Raising a lower bound a few operators at a time: the out-of-plane π and unpaired electrons of the radical [CH2]C=C=S with its H5–C1–C2–C3 dihedral at 120°

The radical C₃H₃S (SMILES [CH2]C=C=S, with its heavy atoms numbered from the left), turned about its C1–C2 bond so that the dihedral H5–C1–C2–C3 is 120° (from 0°). Bond lengths in Å: C2–C3 1.34. We keep 5 electrons in 4 localized ROHF/6-31G orbitals of the doublet, and freeze the other 32. Filled in the mean field: 1 = π(C2–C3), 2 = p(S). Half filled: 3 = p(C1). Empty: 4 = π*(C2–C3).

Let a_p and b_p remove an up and a down electron from orbital p, and E_pq = a_p†a_q + b_p†b_q. Then H = Σ h_pq E_pq + ½ Σ (pq|rs) (E_pq E_rs − δ_qr E_ps) is defined by these rounded integrals, with h_pq = h_qp and (pq|rs) = (qp|rs) = (rs|pq). Any others are set to zero. That can drop small repulsion integrals. With that and the rounding, this H is only a model of the active space. Energies are in millihartree.
h11 = −1628, h22 = −1453, h33 = −1211, h44 = −1285, h12 = −95, h13 = 24, h14 = 45, h23 = 22, h24 = 73, h34 = −63
(11|11) = 453, (11|22) = 239, (11|33) = 277, (11|44) = 448, (22|22) = 438, (22|33) = 156, (22|44) = 270, (33|33) = 509, (33|44) = 275, (44|44) = 465
(12|12) = 14, (13|13) = 17, (14|14) = 127, (23|23) = 6, (24|24) = 39, (34|34) = 18
(11|12) = 2, (11|13) = −27, (11|14) = 11, (11|23) = −13, (11|24) = −67, (11|34) = 18, (22|12) = 21, (22|13) = −21, (22|14) = −48, (22|23) = 25, (22|24) = 54, (22|34) = 30, (33|12) = −15, (33|13) = 46, (33|14) = 32, (33|23) = −30, (33|24) = −30, (33|34) = −50, (44|12) = 6, (44|13) = −28, (44|14) = 2, (44|23) = −10, (44|24) = −60, (44|34) = 22
(12|13) = −8, (12|14) = −39, (12|34) = 10, (13|14) = 20, (13|23) = −3, (13|24) = 4, (13|34) = −16, (14|23) = −2, (14|24) = −9, (14|34) = −26, (23|24) = 12, (23|34) = 4

E₀ is the lowest energy of this finite-basis H for 5 electrons with total spin 1/2. ⟨H⟩ is linear in the moments γ_pq = ⟨E_pq⟩ and Γ(pq|rs) = ⟨E_pq E_rs⟩ − δ_qr γ_ps, the spin-free one- and two-electron reduced density matrices (RDMs). As H is real, we can take the state to be real, with γ_pq = γ_qp and Γ(pq|rs) = Γ(rs|pq) = Γ(qp|sr). Minimizing ⟨H⟩ over all values of the moments that meet a chosen set of necessary conditions is a semidefinite program, and gives a lower bound (the variational 2-RDM method, or bootstrap).

Our operators are the excitations E_pq, the triplet excitations M_pq = √6 b_p†a_q, the singlet pairs S_pq = b_q a_p + b_p a_q, the triplet pairs T_pq = √6 a_q a_p, the hole pairs S† and T†, and c_p = √2 a_p and c†. The square roots only clear fractions. Averaging a state over all directions of its spin leaves γ and Γ unchanged, so we always do so, for trial states too. Then γ and Γ determine the averages of our operators' products. Normal ordering gives
⟨E_pq†E_rs⟩ = δ_pr γ_qs + Γ(qp|rs)
⟨M_pq†M_rs⟩ = 3δ_pr γ_qs − Γ(qp|rs) − 2Γ(qs|rp)
⟨S_pq†S_rs⟩ = Γ(pr|qs) + Γ(ps|qr)
⟨T_pq†T_rs⟩ = Γ(pr|qs) − Γ(ps|qr)
For holes, add 2δ_pq w_rs + 2δ_rs w_pq − δ_ps w_rq − δ_rq w_ps to each Γ(pq|rs), where w = δ − γ.

The N-representability conditions that we impose are:
- Sum rules, two for the number of electrons and one for the total spin: Σ γ_pp = 5, Σ_r Γ(pq|rr) = 4γ_pq and Σ Γ(pq|qp) = −4.
- Box bounds: 0 ≤ γ_pp ≤ 2, 0 ≤ Γ(pp|qq) ≤ 4, and any other γ is within ±1 and Γ within ±2.
- ⟨A†A⟩ ≥ 0 for each single operator A above.
- The square O†O has ⟨O†O⟩ ≥ 0 for every real combination O of the operators in a chosen basis, so that their moment matrix ⟨A†B⟩ is positive semidefinite. It has a block for each type of operator, and the constant 1 counts as type E. Complete blocks give the P (S, T), Q (S†, T†) and G (E, M) conditions.

This H is small enough to diagonalize, so we do that first. To make a trial state, we take the main kets of the exact lowest state, and optimize and round their amplitudes. This trial state, which we don't normalize, gives an upper bound. In its kets, pq creates the singlet pair a_p†b_q† + a_q†b_p†, pp creates a_p†b_p†, and a lone p creates a_p†.
ψ = 100|11 22 3⟩ − 17|22 44 3⟩ + 6|13 22 4⟩ + 4|22 33 4⟩ − 4|22 44 1⟩ − 3|11 44 3⟩ − 3|12 44 3⟩ − 2|11 23 4⟩ + 2|14 22 3⟩
Its energy is U ≈ −4737.902, and its correlation energy, counted from its first ket, is 27. The orbitals hold 1.93, 2.00, 1.00 and 0.07 electrons. By the gap we mean U minus the lower bound, and by a gain or loss a rise or fall of the lower bound. We also solve with complete blocks beforehand, and use that bound and E₀ to judge our progress and decide when to stop.

We start with the operators that come nearest to annihilating ψ, those whose ⟨A†A⟩ in ψ is under 0.2 times its average over all states with this number and spin:
Block E: E12, E13, E14, E21, E23, E24, E34, E44
Block M: all but M31, M32, M33, M41, M42 and M43
Block S: S14, S24, S33, S34, S44
Block S†: all but S34† and S44†
Block T: T14, T24, T34
Block T†: all but T34†
Block c: c4
Block c†: c1†, c2†
The bound is then −5441.

At each step we look for single operators or small groups that would rule out the current minimizer, and shortlist them, mainly by cheap estimates that use ψ. We try each candidate by solving again, and keep the one that raises the bound most per operator. Those that we show or work through are picked afterwards: the winner, and a sample that favours large gains and violations. Choices are made before rounding, and ties or very near ties are broken arbitrarily. Gains, losses and computed bounds follow from the rounded gaps, so a very small gain or loss shows as zero. Moments, matrix entries, weights and other diagnostics are each rounded from unrounded values, so they can disagree in the last digits, or show as zero when small. Numbers are computed in floating point unless they are called proved. Proved bounds are rounded outwards, and the windows between them come from the printed numbers, as do percentages. By the minimizer we mean the optimal moments, taken near their analytic centre if they aren't unique.

The dual solution is a certificate: it writes ⟨H⟩ as the bound plus nonnegative terms, such as weighted squares. A term's slack is its value in ψ, so the slacks add up to the gap and show where the bound, or ψ, falls short. In a tight certificate, an operator's square can therefore have a large weight only if the operator nearly annihilates ψ. A certificate's split into squares isn't unique, so squares that we quote in different places can come from different splits.

Step 1. The gap is 703. We try 36 candidates, and show 10.
Slack in each block or other part of the certificate, leaving out any that rounds to zero: box bounds 680, single operators 7, E 3, M 2, S 5, S† 5, T† 1.
Terms with most slack, taking at most one from each block: 127(2 + Γ(14|14)) has 213; 52(2 − Γ(14|34)) has 102.
(a) The minimizer has Γ(14|24) = 2 (0.06 in ψ; coefficient −18 in ⟨H⟩, counting every term with this moment) and Γ(14|14) = −2 (−0.33 in ψ; coefficient 127 in ⟨H⟩). For A = S11†, B = S12† and C = S44†,
⟨A†A⟩ = 4 − 4γ11 + 2Γ(11|11) = 0
⟨A†B⟩ = −2γ12 + 2Γ(11|12) = 0, ⟨B†B⟩ = 2 − γ11 − γ22 + Γ(11|22) + Γ(12|21) = 0
⟨A†C⟩ = 2Γ(14|14) = −4, ⟨B†C⟩ = 2Γ(14|24) = 4, ⟨C†C⟩ = 4 − 4γ44 + 2Γ(44|44) = 4
So O = A − B + C has ⟨O†O⟩ = −12, against 2.5 in ψ.
Adding S44† would constrain Γ(14|14), Γ(14|34), Γ(24|24), Γ(14|24) and 2 more, whose box-bound terms have slack 213 + 102 + 76 + 35 + 8 = 434. It gains 455.
(b) The minimizer has Γ(13|14) = −2 (−0.04 in ψ; coefficient 40 in ⟨H⟩) and Γ(14|14) = −2 (−0.33 in ψ; coefficient 127 in ⟨H⟩). For A = M13, B = M14 and C = M41,
⟨A†A⟩ = 3γ33 − 2Γ(11|33) − Γ(13|31) = 0
⟨A†B⟩ = 3γ34 − 2Γ(11|34) − Γ(13|41) = 0, ⟨B†B⟩ = 3γ44 − 2Γ(11|44) − Γ(14|41) = 0
⟨A†C⟩ = −3Γ(13|14) = 6, ⟨B†C⟩ = −3Γ(14|14) = 6, ⟨C†C⟩ = 3γ11 − 2Γ(11|44) − Γ(14|41) = 6
So O = A + B − C has ⟨O†O⟩ = −18, against 3.9 in ψ.
Adding M41 would constrain Γ(14|14), Γ(14|34), Γ(13|14), Γ(14|24) and 5 more, whose box-bound terms have slack 213 + 102 + 78 + 35 + 42 = 470. It gains 458.
(c) The minimizer has Γ(14|24) = 2 (0.06 in ψ; coefficient −18 in ⟨H⟩), γ22 = 2, γ44 = 0, Γ(11|44) = 0, Γ(14|41) = 0, Γ(22|44) = 0 and Γ(24|42) = 0. For O = M14 + 0.6 M42,
⟨O†O⟩ = [3γ44 − 2Γ(11|44) − Γ(14|41)] + 0.36[3γ22 − 2Γ(22|44) − Γ(24|42)] − 3.6Γ(14|24) = 0.00 + 2.16 − 7.20 = −5.04, against 2.1 in ψ.
Adding M42 would constrain Γ(24|24), Γ(23|24), Γ(14|24), Γ(13|24) and 4 more, whose box-bound terms have slack 76 + 48 + 35 + 16 + 22 = 197. It gains 180.
Gains from other candidates: the constant → 26; E41 → 452; M33 → 103; M43 → 142; S11 → 319; T12 → 35; c3† and c4† → 23.
We keep M41, which moves an electron from π(C2–C3) to π*(C2–C3) and flips its spin. To see why M14 and M41 go together, note that M14|22 44 3⟩ = −M41|11 22 3⟩. These kets have amplitudes −17 and 100 in ψ, so they cancel in M14 − 0.17 M41. Its square averages to 0.025 in ψ, against 0.19 for M14 alone. The new certificate has M41 in the square of M14 − 0.41 M34 − 0.35 M41 + 0.31 M13 + …, with weight 61, and its cross terms with M41 supply all of the coefficient 127 of Γ(14|14) in ⟨H⟩.

Step 2. The gap is 245.1. We try 29 candidates, and show 10.
Slack by part: box bounds 222, E 1, M 14, S 4, S† 4.
Terms with most slack: 39(2 + Γ(24|24)) has 76; 32(2 − Γ(13|34)) has 60; 24(2 + Γ(23|24)) has 48.
(a) The minimizer has Γ(23|24) = −2 (0.00 in ψ; coefficient 24 in ⟨H⟩), γ22 = 1.98, γ33 = 0.99, γ44 = 0.19, Γ(22|22) = 1.96, Γ(33|44) = 0.16 and Γ(34|43) = 0.03. For O = S22† + 0.9 S34†,
⟨O†O⟩ = [4 − 4γ22 + 2Γ(22|22)] + 0.81[2 − γ33 − γ44 + Γ(33|44) + Γ(34|43)] + 3.6Γ(23|24) = 0.00 + 0.82 − 7.20 = −6.38, against 0.79 in ψ.
Adding S34† would constrain Γ(13|34), Γ(23|24), Γ(14|23), Γ(23|34) and 2 more, whose box-bound terms have slack 60 + 48 + 16 + 16 + 4 = 144. It gains 135.5.
(b) The minimizer has Γ(23|34) = −2 (−0.04 in ψ; coefficient 8 in ⟨H⟩) and Γ(13|34) = 2 (0.11 in ψ; coefficient −32 in ⟨H⟩). For A = M33, B = M14 and C = M24,
⟨A†A⟩ = 3γ33 − 3Γ(33|33) = 2.81
⟨A†B⟩ = −2Γ(13|34) − Γ(14|33) = −4.03, ⟨B†B⟩ = 3γ44 − 2Γ(11|44) − Γ(14|41) = 0.27
⟨A†C⟩ = −2Γ(23|34) − Γ(24|33) = 4.05, ⟨B†C⟩ = −2Γ(12|44) − Γ(14|42) = −0.08, ⟨C†C⟩ = 3γ44 − 2Γ(22|44) − Γ(24|42) = 0.04
So O = A + 0.9B − 0.9C has ⟨O†O⟩ = −11, against 2.7 in ψ.
Adding M33 would constrain Γ(13|34) and Γ(23|34), whose box-bound terms have slack 60 + 16 = 76. It gains 81.4.
(c) The minimizer has Γ(22|33) = 1.95, Γ(22|44) = 0.37, Γ(23|32) = −0.96 and Γ(24|42) = −0.19. For O = M23 − 0.6 M42,
⟨O†O⟩ = [3γ33 − 2Γ(22|33) − Γ(23|32)] + 0.36[3γ22 − 2Γ(22|44) − Γ(24|42)] + 3.6Γ(23|24) = 0.03 + 1.94 − 7.20 = −5.23, against 2.1 in ψ.
Adding M42 would constrain Γ(24|24), Γ(23|24) and Γ(14|23), whose box-bound terms have slack 76 + 48 + 16 = 140. It gains 132.4.
Gains from other candidates: E32 → 77.2; E41 → 27.3; E42 → 129.5; S12 → 13.3; S13 → 58.5; S22 → 112.8; T12 and T13 → 51.5.
We keep S34†, which puts a singlet pair into p(C1) and π*(C2–C3). The new certificate has S34† in the square of S13† − 0.71 S34† − 0.58 S11† − 0.38 S22† + …, with weight 23, and its cross terms with S34† supply all of the coefficient 24 of Γ(23|24) in ⟨H⟩.

In tables, O combines the new operators, and perhaps some already in the basis, so that its square has a negative average at the minimizer.

Step 3. The gap is 109.6. We try 21 candidates, and show 8.
Slack by part: box bounds 76, M 18, S 4, S† 11, T† 1.
Terms with most slack: 39(2 + Γ(24|24)) has 76.
The off-diagonal moments that lower the minimizer's energy most, relative to ψ, are Γ(24|24) = −2 (−0.06 in ψ; coefficient 39 in ⟨H⟩), γ34 = 0.22 (0.01 in ψ; coefficient −126 in ⟨H⟩), Γ(14|41) = −0.22 (−0.01 in ψ; coefficient 127 in ⟨H⟩) and Γ(13|22) = 0.42 (0.02 in ψ; coefficient −42 in ⟨H⟩).
The minimizer has Γ(24|24) = −2 (−0.06 in ψ; coefficient 39 in ⟨H⟩), γ22 = 1.97, γ44 = 0.24, Γ(22|22) = 1.94 and Γ(44|44) = 0.01. For O = S22† + 0.7 S44†,
⟨O†O⟩ = [4 − 4γ22 + 2Γ(22|22)] + 0.49[4 − 4γ44 + 2Γ(44|44)] + 2.8Γ(24|24) = 0.00 + 1.50 − 5.60 = −4.10, against 1.7 in ψ.
Adding S44† would constrain Γ(24|24), whose box-bound term has slack 76. It gains 94.1.
Other candidates:
add | O | ⟨O†O⟩ | in ψ | gain
E41 | E14 + 0.3 E41 | −0.11 | 0.038 | 13.5
E42 | E24 + 0.7 E42 | −1.9 | 0.87 | 70.3
M31 | M24 + M34 + 0.4 M31 + 0.3 M41 | −0.38 | 0.83 | 8.9
M33 | M14 + 0.3 M33 − 0.2 M41 | −0.27 | 0.20 | 10.9
M42 | M24 − 0.7 M42 | −5.8 | 2.6 | 74.9
S11 | S44 + 0.3 S11 | −0.24 | 0.082 | 9.0
S22 | S44 + 0.6 S22 | −3.4 | 1.4 | 66.9
We keep S44†, which puts a singlet pair into π*(C2–C3). Note that S11†|22 44 3⟩ = S44†|11 22 3⟩. These kets have amplitudes −17 and 100 in ψ, so they cancel in S11† + 0.17 S44†. Its square averages to 0.0061 in ψ, against 0.12 for S11† alone. The new certificate has S44† in the square of S11† − 0.52 S13† + 0.51 S22† + 0.31 S44† + …, with weight 62, and its cross terms with S44† supply all of the coefficient 39 of Γ(24|24) in ⟨H⟩.

Step 4. The gap is 15.54. We try 20 candidates, and show 7.
Terms with most slack: the square of S13† + 0.95 S12† − 0.78 S22† − 0.77 S11† + … with weight 28 has 4.6; the square of M14 + 0.65 M21 + 0.58 M23 + 0.49 M24 + … with weight 30 has 3.0; the square of T13† + 0.81 T24† + 0.62 T12† + 0.26 T14† + … with weight 27 has 2.4.
Off the diagonal, the energy is lowered most by Γ(14|22) = 0.11 (−0.03 in ψ; coefficient −96 in ⟨H⟩), Γ(14|14) = −0.39 (−0.33 in ψ; coefficient 127 in ⟨H⟩), Γ(13|34) = 0.36 (0.11 in ψ; coefficient −32 in ⟨H⟩) and γ24 = −0.03 (0.02 in ψ; coefficient 146 in ⟨H⟩).
The minimizer has Γ(13|34) = 0.36 (0.11 in ψ; coefficient −32 in ⟨H⟩), Γ(11|44) = 0.079 (0.02 in ψ), Γ(14|14) = −0.393 (−0.33 in ψ; coefficient 127 in ⟨H⟩), γ11 = 1.89, γ33 = 1.01, γ44 = 0.123, Γ(14|33) = 0.03, Γ(14|41) = −0.059 and Γ(33|33) = 0.02. For O = M14 + 0.2 M33 − 0.2 M41,
⟨O†O⟩ = [3γ44 − 2Γ(11|44) − Γ(14|41)] + 0.04[3γ33 − 3Γ(33|33)] + 0.04[3γ11 − 2Γ(11|44) − Γ(14|41)] − 0.32[2Γ(13|34) + Γ(14|33)] + 1.2Γ(14|14) = 0.270 + 0.119 + 0.223 − 0.240 − 0.472 = −0.100, against 0.085 in ψ.
Adding M33 gains 3.83.
Other candidates:
add | O | ⟨O†O⟩ | in ψ | gain
E31 | E34 − 0.9 E24 − 0.5 E31 | −0.38 | 0.19 | 2.99
E32 | E14 − 0.3 E32 | −0.031 | 0.15 | 0.21
E41 | E23 − 0.9 E14 − 0.3 E41 | −0.15 | 0.052 | 4.28
M32 | M14 − 0.8 M22 − 0.3 M12 − 0.2 M41 − 0.15 M32 | −0.033 | 0.10 | 0.62
S11 | S44 + 0.2 S11 | −0.13 | 0.020 | 4.87
T34† | T12† + 0.2 T34† | −0.12 | 0.12 | 2.28
We keep S11, which takes a singlet pair from π(C2–C3). Note that S44|22 44 3⟩ = S11|11 22 3⟩. These kets have amplitudes −17 and 100 in ψ, so they cancel in S44 + 0.17 S11. Its square averages to 0.017 in ψ, against 0.13 for S44 alone. The new certificate has S11 in the square of S44 − 0.34 S14 + 0.24 S34 + 0.18 S11 + …, with weight 49, and its cross terms with S11 supply 35 of the coefficient 127 of Γ(14|14) in ⟨H⟩.

Step 5. The gap is 10.67. We try 21 candidates, and show 9.
(a) The minimizer has Γ(13|34) = 0.32 (0.11 in ψ; coefficient −32 in ⟨H⟩), Γ(34|43) = −0.087 (−0.03 in ψ; coefficient 18 in ⟨H⟩), Γ(11|33) = 1.93, Γ(13|31) = −0.88, Γ(14|33) = 0.00 and Γ(33|44) = 0.120. For O = S34 − 0.3 S13,
⟨O†O⟩ = [Γ(33|44) + Γ(34|43)] + 0.09[Γ(11|33) + Γ(13|31)] − 0.6[Γ(13|34) + Γ(14|33)] = 0.033 + 0.095 − 0.192 = −0.064, against 0.069 in ψ.
Adding S13 gains 3.98.
(b) The minimizer has Γ(13|24) = −0.39 (0.00 in ψ; coefficient 8 in ⟨H⟩), γ11 = 1.92, γ44 = 0.10 and Γ(24|42) = −0.09. For O = E24 + 0.3 E31,
⟨O†O⟩ = [γ44 + Γ(24|42)] + 0.09[γ11 + Γ(13|31)] + 0.6Γ(13|24) = 0.010 + 0.094 − 0.234 = −0.130, against 0.092 in ψ.
Adding E31 gains 3.56.
Gains from other candidates: E22 → 0.12; M32 → 0.83; M32, M33 and M43 → 5.09; M33 → 2.40; M42 → 0.87; M43 → 0.41; T34† → 1.73.
We keep S13, which takes a singlet pair from π(C2–C3) and p(C1). The new certificate has S13 in the square of S44 + 0.99 S34 − 0.42 S14 − 0.26 S13 + …, with weight 34, and its cross terms with S13 supply −36 of the coefficient −52 of Γ(14|34) in ⟨H⟩.

Step 6. The gap is 6.69. We try 23 candidates, and show 10.
Slack by part: E 0.2, M 2.0, S 1.5, S† 2.6, T† 0.4.
Terms with most slack: the square of S12† − 0.88 S22† + 0.64 S13† − 0.38 S14† + … with weight 29 has 1.8; the square of M14 + 0.99 M23 + 0.31 M44 + 0.29 M21 + … with weight 28 has 1.2.
(a) The minimizer has Γ(14|23) = 0.36 (0.00 in ψ; coefficient −4 in ⟨H⟩), γ11 = 1.93, γ22 = 1.98, γ44 = 0.09, Γ(14|14) = −0.34, Γ(14|32) = 0.00, Γ(14|41) = −0.02 and Γ(23|32) = −0.99. For O = E14 − 0.3 E32 + 0.2 E41,
⟨O†O⟩ = [γ44 + Γ(14|41)] + 0.09[γ22 + Γ(23|32)] + 0.04[γ11 + Γ(14|41)] − 0.6Γ(14|23) + 0.4Γ(14|14) − 0.12Γ(14|32) = 0.070 + 0.089 + 0.076 − 0.216 − 0.136 + 0.000 = −0.117, against 0.10 in ψ.
Adding E32 and E41 gains 1.26, and separately they gain 0.43 and 1.12.
(b) The minimizer has Γ(13|24) = −0.33 (0.00 in ψ; coefficient 8 in ⟨H⟩), Γ(13|31) = −0.94 and Γ(24|42) = −0.08. For O = E24 + 0.3 E31,
⟨O†O⟩ = [γ44 + Γ(24|42)] + 0.09[γ11 + Γ(13|31)] + 0.6Γ(13|24) = 0.010 + 0.089 − 0.198 = −0.099, against 0.092 in ψ.
Adding E31 gains 1.57.
(c) The minimizer has Γ(14|23) = 0.36 (0.00 in ψ; coefficient −4 in ⟨H⟩) and Γ(13|24) = −0.33 (0.00 in ψ; coefficient 8 in ⟨H⟩). For A = T12† and B = T34†,
⟨A†A⟩ = 6 − 3γ11 − 3γ22 + Γ(11|22) − Γ(12|21) = 0.01
⟨A†B⟩ = Γ(13|24) − Γ(14|23) = −0.69, ⟨B†B⟩ = 6 − 3γ33 − 3γ44 + Γ(33|44) − Γ(34|43) = 2.86
So O = A + 0.2B has ⟨O†O⟩ = −0.15, against 0.12 in ψ.
Adding T34† gains 1.41.
Gains from other candidates: E42 → 0.69; M31 → 0.70; M32 → 0.74; M32, M33 and M42 → 2.51; M42 → 0.78; S12 → 0.95; S23 → 0.25.
We keep E31, which moves an electron from π(C2–C3) to p(C1).

Step 7. The gap is 5.12. We try 20 candidates, and show 7.
add | O | ⟨O†O⟩ | in ψ | gain
E41 | E14 − 0.6 E23 − 0.4 E13 + 0.2 E41 | −0.011 | 0.010 | 0.12
E41, E42 | E14 − 0.7 E24 + 0.2 E41 − 0.1 E42 | −0.013 | 0.0090 | 0.80
M33 | M14 − 0.2 M41 + 0.1 M33 | −0.013 | 0.028 | 0.76
S12 | S44 + 0.2 S11 − 0.1 S12 | −0.011 | 0.016 | 0.88
S12, S22 | S44 + 0.2 S11 − 0.1 S12 + 0.06 S22 | −0.024 | 0.017 | 1.58
S23 | S34 − 0.5 S33 − 0.15 S13 + 0.1 S23 | −0.0060 | 0.027 | 0.09
T34† | T12† + 0.9 T23† − 0.5 T14† + 0.04 T34† | −0.0040 | 0.0093 | 0.04
We keep S12, which takes a singlet pair from π(C2–C3) and p(S).

Step 8. The gap is 4.24. We try 20 candidates, and show 12.
Terms with most slack: the square of S13† − 0.88 S22† + 0.77 S12† − 0.6 S23† + … with weight 20 has 1.1; the square of E24 − 0.73 E34 + 0.21 E14 − 0.21 E23 + … with weight 28 has 0.8.
(a) The minimizer has Γ(14|14) = −0.352 (−0.327 in ψ; coefficient 127 in ⟨H⟩) and Γ(24|24) = −0.11 (−0.06 in ψ; coefficient 39 in ⟨H⟩). For A = S44, B = S11, C = S12 and D = S22,
⟨A†A⟩ = 2Γ(44|44) = 0.1462
⟨A†B⟩ = 2Γ(14|14) = −0.705, ⟨B†B⟩ = 2Γ(11|11) = 3.85
⟨A†C⟩ = 2Γ(14|24) = 0.142, ⟨B†C⟩ = 2Γ(11|12) = 0.01, ⟨C†C⟩ = Γ(11|22) + Γ(12|21) = 1.93
⟨A†D⟩ = 2Γ(24|24) = −0.220, ⟨B†D⟩ = 2Γ(12|12) = 0.04, ⟨C†D⟩ = 2Γ(12|22) = 0.03, ⟨D†D⟩ = 2Γ(22|22) = 3.97
So O = A + 0.18B − 0.08C + 0.05D has ⟨O†O⟩ = −0.0051, against 0.0094 in ψ.
Adding S22 gains 0.70.
(b) The minimizer has Γ(14|14) = −0.352 (−0.327 in ψ; coefficient 127 in ⟨H⟩) and Γ(13|34) = 0.19 (0.11 in ψ; coefficient −32 in ⟨H⟩). For A = M14, B = M41 and C = M33,
⟨A†A⟩ = 3γ44 − 2Γ(11|44) − Γ(14|41) = 0.207
⟨A†B⟩ = −3Γ(14|14) = 1.057, ⟨B†B⟩ = 3γ11 − 2Γ(11|44) − Γ(14|41) = 5.76
⟨A†C⟩ = −2Γ(13|34) − Γ(14|33) = −0.363, ⟨B†C⟩ = −2Γ(13|34) − Γ(14|33) = −0.36, ⟨C†C⟩ = 3γ33 − 3Γ(33|33) = 2.99
So O = A − 0.2B + 0.1C has ⟨O†O⟩ = −0.014, against 0.028 in ψ.
Adding M33 gains 0.63.
Gains from other candidates: E32 → 0.08; E32, E33 and E41 → 0.33; E33 → 0.04; E41 → 0.17; E42 → 0.18; M32 → 0.05; M33 and M42 → 1.18; M42 → 0.14; S23 → 0.10; T34† → 0.07.
We keep S22, which takes a singlet pair from p(S).

Step 9. The gap is 3.54. We try 18 candidates, and show 6.
add | O | ⟨O†O⟩ | in ψ | gain
E22 | E34 − 0.9 E24 − 0.22 E31 − 0.1 E14 − 0.02 E22 | −0.0010 | 0.048 | 0.03
E32 | E34 − 0.2 E31 + 0.07 E32 | −0.0020 | 0.043 | 0.06
E42 | E24 − 0.5 E34 + 0.13 E31 + 0.1 E14 + 0.04 E42 | −0.0022 | 0.014 | 0.09
M33 | M14 − 0.2 M41 + 0.1 M33 | −0.014 | 0.028 | 0.61
S23 | S34 − 0.2 S13 + 0.07 S23 | −0.0027 | 0.041 | 0.09
T34† | T14† + 0.2 T13† + 0.02 T34† | −0.00062 | 0.010 | 0.05
We keep M33, which flips the spin in p(C1).

Step 10. The gap is 2.928. We try 16 candidates, and show 8.
Slack by part: E 0.38, M 1.23, S 0.62, S† 0.52, T† 0.18.
Terms with most slack: the square of M14 + 0.42 M44 − 0.36 M21 + 0.32 M22 + … with weight 38 has 0.9; the square of S44 + 0.46 S34 + 0.19 S11 − 0.15 S13 + … with weight 70 has 0.5; the square of S22† + 0.65 S23† − 0.63 S12† + 0.38 S11† + … with weight 37 has 0.36.
(a) The minimizer has Γ(22|44) = 0.141 (0.135 in ψ) and Γ(24|24) = −0.091 (−0.058 in ψ; coefficient 39 in ⟨H⟩). For A = M24, B = M33, C = M42 and D = M41,
⟨A†A⟩ = 3γ44 − 2Γ(22|44) − Γ(24|42) = 0.0223
⟨A†B⟩ = −2Γ(23|34) − Γ(24|33) = 0.167, ⟨B†B⟩ = 3γ33 − 3Γ(33|33) = 2.99
⟨A†C⟩ = −3Γ(24|24) = 0.274, ⟨B†C⟩ = −2Γ(23|34) − Γ(24|33) = 0.17, ⟨C†C⟩ = 3γ22 − 2Γ(22|44) − Γ(24|42) = 5.76
⟨A†D⟩ = −3Γ(14|24) = −0.214, ⟨B†D⟩ = −2Γ(13|34) − Γ(14|33) = −0.32, ⟨C†D⟩ = 3γ12 − 2Γ(12|44) − Γ(14|42) = 0, ⟨D†D⟩ = 3γ11 − 2Γ(11|44) − Γ(14|41) = 5.76
So O = A − 0.05B − 0.05C + 0.03D has ⟨O†O⟩ = −0.0058, against 0.0055 in ψ.
Adding M42 gains 0.378.
(b) The minimizer has Γ(14|22) = −0.020 (−0.031 in ψ; coefficient −96 in ⟨H⟩) and γ44 = 0.078 (0.071 in ψ). For A = T12†, B = T24† and C = T34†,
⟨A†A⟩ = 6 − 3γ11 − 3γ22 + Γ(11|22) − Γ(12|21) = 0.0024
⟨A†B⟩ = 3γ14 + Γ(12|24) − Γ(14|22) = −0.0023, ⟨B†B⟩ = 6 − 3γ22 − 3γ44 + Γ(22|44) − Γ(24|42) = 0.0025
⟨A†C⟩ = Γ(13|24) − Γ(14|23) = −0.079, ⟨B†C⟩ = −3γ23 + Γ(23|44) − Γ(24|43) = −0.010, ⟨C†C⟩ = 6 − 3γ33 − 3γ44 + Γ(33|44) − Γ(34|43) = 2.88
So O = A + 0.7B + 0.03C has ⟨O†O⟩ = −0.0022, against 0.0032 in ψ.
Adding T34† gains 0.141.
Gains from other candidates: E32 → 0.042; E41 → 0.128; E42 → 0.201; M32 → 0.014; M43 → 0.097; S23 → 0.070.
We keep M42, which moves an electron from p(S) to π*(C2–C3) and flips its spin.

Step 11. The gap is 2.550. We try 14 candidates, and show 9.
Off the diagonal, the energy is lowered most by γ34 = 0.028 (0.010 in ψ; coefficient −126 in ⟨H⟩), γ24 = 0.004 (0.018 in ψ; coefficient 146 in ⟨H⟩) and Γ(14|14) = −0.340 (−0.327 in ψ; coefficient 127 in ⟨H⟩).
add | O | ⟨O†O⟩ | in ψ | gain
E32, E41, E43 | E14 − E23 + 0.2 E41 − 0.1 E32 − 0.1 E43 | −0.021 | 0.017 | 0.311
E41 | E23 − 0.9 E14 + 0.3 E13 − 0.2 E41 | −0.012 | 0.011 | 0.215
E42 | E24 + 0.2 E14 − 0.2 E34 + 0.08 E31 + 0.04 E42 | −0.0023 | 0.0048 | 0.170
M31 | M14 − 0.6 M24 − 0.2 M41 + 0.1 M33 − 0.06 M31 + 0.05 M42 | −0.0068 | 0.012 | 0.239
M31, M43 | M14 − 0.17 M41 + 0.1 M33 + 0.05 M43 − 0.04 M31 + 0.03 M42 | −0.010 | 0.0070 | 0.707
M32 | M14 + 0.56 M24 − 0.157 M41 + 0.06 M33 − 0.013 M32 + 0.005 M42 | −0.000063 | 0.012 | 0.022
M43 | M14 − 0.17 M41 + 0.1 M33 + 0.05 M43 + 0.03 M42 | −0.0060 | 0.012 | 0.306
S23 | S33 − 0.85 S34 + 0.1 S13 − 0.06 S23 − 0.02 S11 | −0.0014 | 0.0070 | 0.061
T34† | T12† + 0.6 T24† + 0.04 T34† | −0.0025 | 0.0050 | 0.134
We keep M31 and M43.

Step 12. The gap is 1.843. We try 10 candidates, and show 6.
Slack by part: E 0.36, M 0.73, S 0.36, S† 0.32, T† 0.07.
Terms with most slack: the square of M14 + 0.26 M44 − 0.18 M24 − 0.18 M41 + … with weight 54 has 0.40; the square of E24 + 0.4 E21 + 0.18 E14 − 0.16 E34 + … with weight 58 has 0.31; the square of S34 + 0.98 S44 − 0.94 S14 − 0.57 S33 + … with weight 23 has 0.27.
(a) The minimizer has Γ(13|24) = −0.06 (0.00 in ψ; coefficient 8 in ⟨H⟩). For A = E24, B = E14, C = E31 and D = E42,
⟨A†A⟩ = γ44 + Γ(24|42) = 0.0080
⟨A†B⟩ = Γ(14|42) = −0.0121, ⟨B†B⟩ = γ44 + Γ(14|41) = 0.063
⟨A†C⟩ = Γ(13|24) = −0.0627, ⟨B†C⟩ = Γ(13|14) = −0.020, ⟨C†C⟩ = γ11 + Γ(13|31) = 0.96
⟨A†D⟩ = Γ(24|24) = −0.081, ⟨B†D⟩ = Γ(14|24) = 0.053, ⟨C†D⟩ = Γ(13|42) = 0.00, ⟨D†D⟩ = γ22 + Γ(24|42) = 1.92
So O = A + 0.2B + 0.07C + 0.04D has ⟨O†O⟩ = −0.0015, against 0.0046 in ψ.
Adding E42 gains 0.239.
(b) The minimizer has Γ(14|23) = 0.09 (0.00 in ψ; coefficient −4 in ⟨H⟩). For A = E14, B = E23 and C = E41,
⟨A†A⟩ = γ44 + Γ(14|41) = 0.063
⟨A†B⟩ = Γ(14|32) = −0.001, ⟨B†B⟩ = γ33 + Γ(23|32) = 0.010
⟨A†C⟩ = Γ(14|14) = −0.337, ⟨B†C⟩ = Γ(14|23) = 0.091, ⟨C†C⟩ = γ11 + Γ(14|41) = 1.91
So O = A − 0.9B + 0.2C has ⟨O†O⟩ = −0.018, against 0.012 in ψ.
Adding E41 gains 0.254.
Gains from other candidates: E43 → 0.015; M32 → 0.048; S23 → 0.008; T34† → 0.089.
We keep E41, which moves an electron from π(C2–C3) to π*(C2–C3). Note that E14|22 44 3⟩ = E41|11 22 3⟩. These kets have amplitudes −17 and 100 in ψ, so they cancel in E14 + 0.17 E41. Its square averages to 0.0052 in ψ, against 0.061 for E14 alone. The new certificate has E41 in the square of E14 + 0.92 E24 + 0.8 E21 − 0.49 E23 + 0.16 E41 + …, with weight 21, and its cross terms with E41 supply −3.4 of the coefficient −4 of Γ(14|23) in ⟨H⟩.

Step 13. The gap is 1.589. We try 11 candidates, and show 5.
add | O | ⟨O†O⟩ | in ψ | gain
E11, E33 | E33 + 0.9 E24 − 0.7 E34 − 0.5 E11 − 0.4 E44 + 0.1 E31 | −0.010 | 0.013 | 0.271
E32 | E14 − 0.5 E23 − 0.3 E13 + 0.19 E41 − 0.05 E32 + 0.03 E31 | −0.0016 | 0.0084 | 0.021
E42 | E14 − 0.8 E24 − 0.7 E23 − 0.4 E13 + 0.2 E41 − 0.1 E42 | −0.0081 | 0.011 | 0.170
E43 | E14 − 0.7 E23 + 0.5 E24 + 0.18 E41 − 0.08 E43 + 0.05 E31 | −0.0015 | 0.0026 | 0.054
T34† | T12† − 0.5 T14† + 0.03 T34† | −0.0014 | 0.0065 | 0.032
We keep E42, which moves an electron from p(S) to π*(C2–C3). Note that E24|11 44 3⟩ = E42|11 22 3⟩. These kets have amplitudes −3 and 100 in ψ, so they cancel in E24 + 0.03 E42. Its square averages to 0.0021 in ψ, against 0.0038 for E24 alone.

With 14 operators added, the bound is −4739.321 and the gap is 1.419. We stop here, because little is left to gain in this way.

Gains from completing one block: E → 0.302; M → 0.053; S → 0.022; T → 0.000; T† → 0.010.
Completing every block, which gives all of P, Q and G, would leave a gap of 1.064. Adding the T1 and T2 conditions as well, ⟨O†O + OO†⟩ ≥ 0 for every cubic O, would leave 0.319.

Every eigenstate is also stationary, with ⟨[H, E_pq]⟩ = 0, which is linear in the same moments.
This is what the most violated of these conditions would have gained at step 2, where the gap was 245.1 and our choice gained 135.5:
condition | value at the minimizer | gain
⟨[H, E12]⟩ = 0 | 47 | 0.0
⟨[H, E13]⟩ = 0 | 328 | 1.9
⟨[H, E23]⟩ = 0 | −763 | 3.7
⟨[H, E24]⟩ = 0 | −178 | 15.6
⟨[H, E34]⟩ = 0 | 615 | 3.1
Imposing them for all p and q gains 75.0 at that step, 0.011 with the final basis, and 0.000 with complete blocks.

The sum-of-squares certificate for the conditions that we chose, rounded to rational numbers and verified in exact arithmetic, proves E₀ ≥ −4739.322. These are some of its main squares:
weight | operator | slack
88 | S22† + 0.31 S24† + 0.2 S23† + 0.14 S11† + … | 0.17
80 | M14 − 0.17 M41 − 0.15 M11 − 0.08 M44 + … | 0.26
41 | S24† − 0.55 S11† − 0.39 S12† + 0.31 S13† + … | 0.09
39 | S14 − 0.8 S34 − 0.6 S44 + 0.53 S33 + … | 0.23
16 | S33 + 0.98 S44 − 0.3 S34 + 0.17 S11 + … | 0.03
14 | E14 − 0.58 E23 − 0.32 E13 + 0.27 E21 + … | 0.07
Since S22† puts an electron into the nearly full p(S), it nearly annihilates ψ, and its square averages to only 0.0035 there.

With the trial state, we have proved −4739.322 ≤ E₀ ≤ −4737.902, a window of 1.420, or 5.3% of ψ's correlation energy. Our earlier diagonalization gave E₀ ≈ −4738.221, so the lower bound is off by 1.101 and the upper by 0.319.